Blume–Emery–Griffiths model on the hexagonal diamond lattice, with J₁, J₁′, K₁, h and D

The infinite hexagonal diamond lattice has sites (1,0,−1), (0,0,0), (0,0,3), (1,0,4), repeated with periods (1,1,0), (−1,2,0) and (0,0,8), with metric R² = 8x² + 8xy + 8y² + z². Each site has a spin S = 0 or ±1, and H = Σ J SᵢSⱼ + Σ K Sᵢ²Sⱼ² + Σ D Sᵢ² − Σ h Sᵢ, counting each pair once, with couplings labelled by symmetry class.

class | R² | example | pairs per site
1 | 9 | (1,0,−1) to (0,0,0), Δz = ±1 | 3/2
1′ | 9 | (0,0,0) to (0,0,3), Δz = ±3 | 1/2

Bound the ground-state energy per site, E₀, for (J₁, J₁′, K₁, h, D) = (4, −1, 2, 4, 1), (4, 3, 3, 1, 4) and (4, 3, 2, 4, 1).

With spatial averages M = ⟨S⟩, Q = ⟨S²⟩, C = ⟨SᵢSⱼ⟩ and X = ⟨Sᵢ²Sⱼ²⟩, the energy per site is E = (3/2)J₁C₁ + (1/2)J₁′C₁′ + (3/2)K₁X₁ − hM + DQ. An inequality that holds in every state of a small cluster can be averaged over all the cluster's symmetry images. That makes it a linear constraint on these moments in any configuration, periodic or not. Below, a, b, c, … are the values on a cluster's sites, in order, and brackets give the classes of their pairs. Each step adds a constraint that the last optimum violates, and minimizes E again. The steps were picked from a wider search, with the final certificate known.

For (4, −1, 2, 4, 1), E = −4M + Q + 6C₁ − (1/2)C₁′ + 3X₁. Term by term, E ≥ −21/2 at the moments (M, Q, C₁, C₁′, X₁) = (1, 0, −1, 1, 0).
On the site a (0,0,0), the integer N = a has ⟨N⟩ = M and ⟨N²⟩ = Q, so N(N−1) ≥ 0 gives L₁ = −M + Q ≥ 0. It was −1 at the last optimum; now linear programming gives E ≥ −19/2 at (1, 1, −1, 1, 0).
On (1,0,−1), (0,0,0) [in class 1], (a+b)(a+b−1) ≥ 0 gives L₂ = −M + Q + C₁ ≥ 0. It was −1; now E ≥ −11/2 at (0, 1, −1, 1, 0).
On the sites of L₂, ab + a²b² ≥ 0 in all 3² states, so L₃ = C₁ + X₁ ≥ 0. It was −1; now E ≥ −7/2 at (1, 1, 0, 1, 0).
On the sites of L₂, −a² − b² + a²b² ≥ −1 in all 3² states, so L₄ = 1 − 2Q + X₁ ≥ 0. It was −1; now E ≥ −5/2 at (0, 1, −1, 1, 1).
The certificate is E + 5/2 = 4L₂ + (3/2)L₃ + (3/2)L₄ + (1/2)(1 + C₁) + (1/2)(1 − C₁′), in which no term is negative. From above, a search of periodic cells suggests S = −1 where x − y ≡ 1 mod 3; otherwise S = +1 (4-site cell). Per cell SᵢSⱼ sums to −6 over 6 and 2 over 2 pairs, which matches the optimum, so E₀ = −5/2.
Relative to the ordering energy (a uniformly random configuration’s energy minus this one’s), 2 + 5/2 = 9/2, the gap went 178%, 156%, 67%, 22%, 0, and dropping one constraint reopens it to 89% (L₂), 33% (L₃) or 22% (L₄). For general couplings the multipliers are h on L₂, (3K₁ − h + D)/2 on L₃, (h − D)/2 on L₄, (3J₁ − 3K₁ − h − D)/2 on (1 + C₁) and −J₁′/2 on (1 − C₁′). Varying h alone, the proof holds for 1 ≤ h ≤ 5.

For (4, 3, 3, 1, 4), E = −M + 4Q + 6C₁ + (3/2)C₁′ + (9/2)X₁. With L₁ to L₄, E ≥ −2 at (−1, 0, −1, −1, 1).
On the sites of L₂, (a+b)(a+b+1) ≥ 0 gives L₅ = M + Q + C₁ ≥ 0. It was −2; now E ≥ −3/2 at (0, 0, 0, −1, 0).
On (0,0,0), (0,0,3) [in class 1′], (a+b)(a+b−1) ≥ 0 gives L₆ = −M + Q + C₁′ ≥ 0. It was −1; now E ≥ 0 at (0, 0, 0, 0, 0).
The certificate is E = L₂ + (7/2)L₃ + (3/2)L₅ + (3/2)L₆ + X₁. Take S = 0 everywhere. Per cell SᵢSⱼ sums to 0 over 6 and 0 over 2 pairs, which matches the optimum, so E₀ = 0.
Relative to the ordering energy, 14/3, the gap went 43%, 32%, 0, and dropping one constraint reopens it to 38% (L₃), 43% (L₅) or 32% (L₆). Dropping just L₂ costs nothing. For general couplings the multipliers are (h + D − J₁′)/2 on L₂, (3J₁ + J₁′ − 2D)/2 on L₃, (D − h)/2 on L₅, J₁′/2 on L₆ and (3K₁ + 2D − 3J₁ − J₁′)/2 on X₁. Varying h alone, the proof holds for −1 ≤ h ≤ 4. Above 4 the structure is beaten by S = +1 where z ≡ 0 mod 2; otherwise S = 0 (4-site cell), with moments (1/2, 1/2, 0, 0, 0).

For (4, 3, 2, 4, 1), E = −4M + Q + 6C₁ + (3/2)C₁′ + 3X₁. With L₁ to L₆, E ≥ −7/2 at (0, 1, −1, −1, 1).
The certificate is E + 7/2 = 4L₂ + (3/2)L₃ + (3/2)L₄ + (1/2)(1 + C₁) + (3/2)(1 + C₁′). Take S = −1 where z ≡ 0 mod 2; otherwise S = +1 (4-site cell). Per cell SᵢSⱼ sums to −6 over 6 and −2 over 2 pairs, which matches the optimum, so E₀ = −7/2.
Relative to the ordering energy, 2 + 7/2 = 11/2, dropping one constraint reopens the gap to 45% (L₂). Dropping just L₃ or L₄ costs nothing. As Q = 1 + (1/2)L₃ − (1/2)L₄ − (1/2)(1 + C₁), and Q ≤ 1 always, any configuration within ε of E₀ has 1 − ε ≤ Q ≤ 1.

The searches whose results were kept took 0.2 s.